Barta's bound for the Heisenberg model on a tetrahedron with a site inserted in each edge

For 10 spins 1/2, H = Σ Sᵢ·Sⱼ over 12 bonds: 1–5, 1–6, 1–7, 2–5, 2–8, 2–9, 3–6, 3–8, 3–10, 4–7, 4–9, 4–10. Bound the lowest energy E with total Sᶻ = 1, and the step from E to the lowest energy with Sᶻ = 2.

Bounds are rounded outwards (lower ones down, upper ones up) unless marked “about”. Errors and the step's range come from the printed bounds.

Rotating the sublattice {1,2,3,4} by π about z (Marshall) makes every exchange element −1/2, so E ≥ min Hψ/ψ for any ψ > 0 on the 210 configurations with 4 spins down. By Lieb–Mattis the ground state has spin (6 − 4)/2 = 1, so E is its energy. If a counts antiparallel bonds, ψ = 1 has Hψ/ψ = 3 − a. As a is at most 12 and averages 12×2×4×6/(10×9) = 32/5, −9 ≤ E ≤ −3.400.

Take ψ = tᵃ with t = 1.43. Exchanging an antiparallel bond's spins adds −½t^(the change in a) to the diagonal energy. The worst configuration at each a:
a | configurations | down spins of the worst | Hψ/ψ
12 | 1 | {1,2,3,4} | −3 − ½(12t⁻³) ≥ −5.052
9 | 16 | {1,3,4,5} | −1.5 − ½(t³ + 4t⁻¹ + 4t⁻³) ≥ −5.045
8 | 39 | {2,4,5,6} | −1 − ½(3t + 4t⁻¹ + t⁻³) ≥ −4.715
7 | 48 | {3,5,7,8} | −0.5 − ½(4t + 3t⁻¹) ≥ −4.409
6 | 42 | {1,2,7,8} | −½(2t³ + 2t + 2t⁻¹) ≥ −5.054
5 | 36 | {1,5,7,8} | 0.5 − ½(2t³ + 2t + t⁻¹) ≥ −4.204
4 | 24 | {1,2,5,6} | 1 − ½(2t³ + 2t) ≥ −3.355
3 | 4 | {1,5,6,7} | 1.5 − ½(3t³) ≥ −2.887
So E ≥ −5.054. Raising t worsens the row a = 6, and lowering it a = 12. Numerically, those values of a hold 5.7% and 34% of the true state's weight.

For comparison, H is the sum of the stars of 3 bonds around {1,2,3,4}, with the minima −(3 + 2)/4, so E ≥ −4×1.25 = −5.

The eigenvector certifies −4.72588 ≤ E ≤ −4.72587. Barta's and Rayleigh's bounds, each optimized, with parameters counted after symmetry and errors relative to that upper end:
  tᵃ (1 parameter): −5.053 (6.9%) and −4.574 (3.2%)
  a factor per bond and site (2 parameters): −4.938 (4.5%) and −4.620 (2.2%)
  + pairs at distance 2 (4 parameters): −4.889 (3.5%) and −4.669 (1.2%)
  + all pairs (4 parameters): −4.889 (3.5%) and −4.669 (1.2%)
Rayleigh's best t is about 1.595, and at its unrounded value Barta's bound is about −6.3.

With 3 spins down, such functions give [−3.752, −3.574]. So by them alone the step lies between −3.752 + 4.669 = 0.917 and −3.574 + 4.889 = 1.315. That sector's eigenvector certifies [−3.59044, −3.59043], and the two eigenvectors narrow the difference to [1.13543, 1.13545].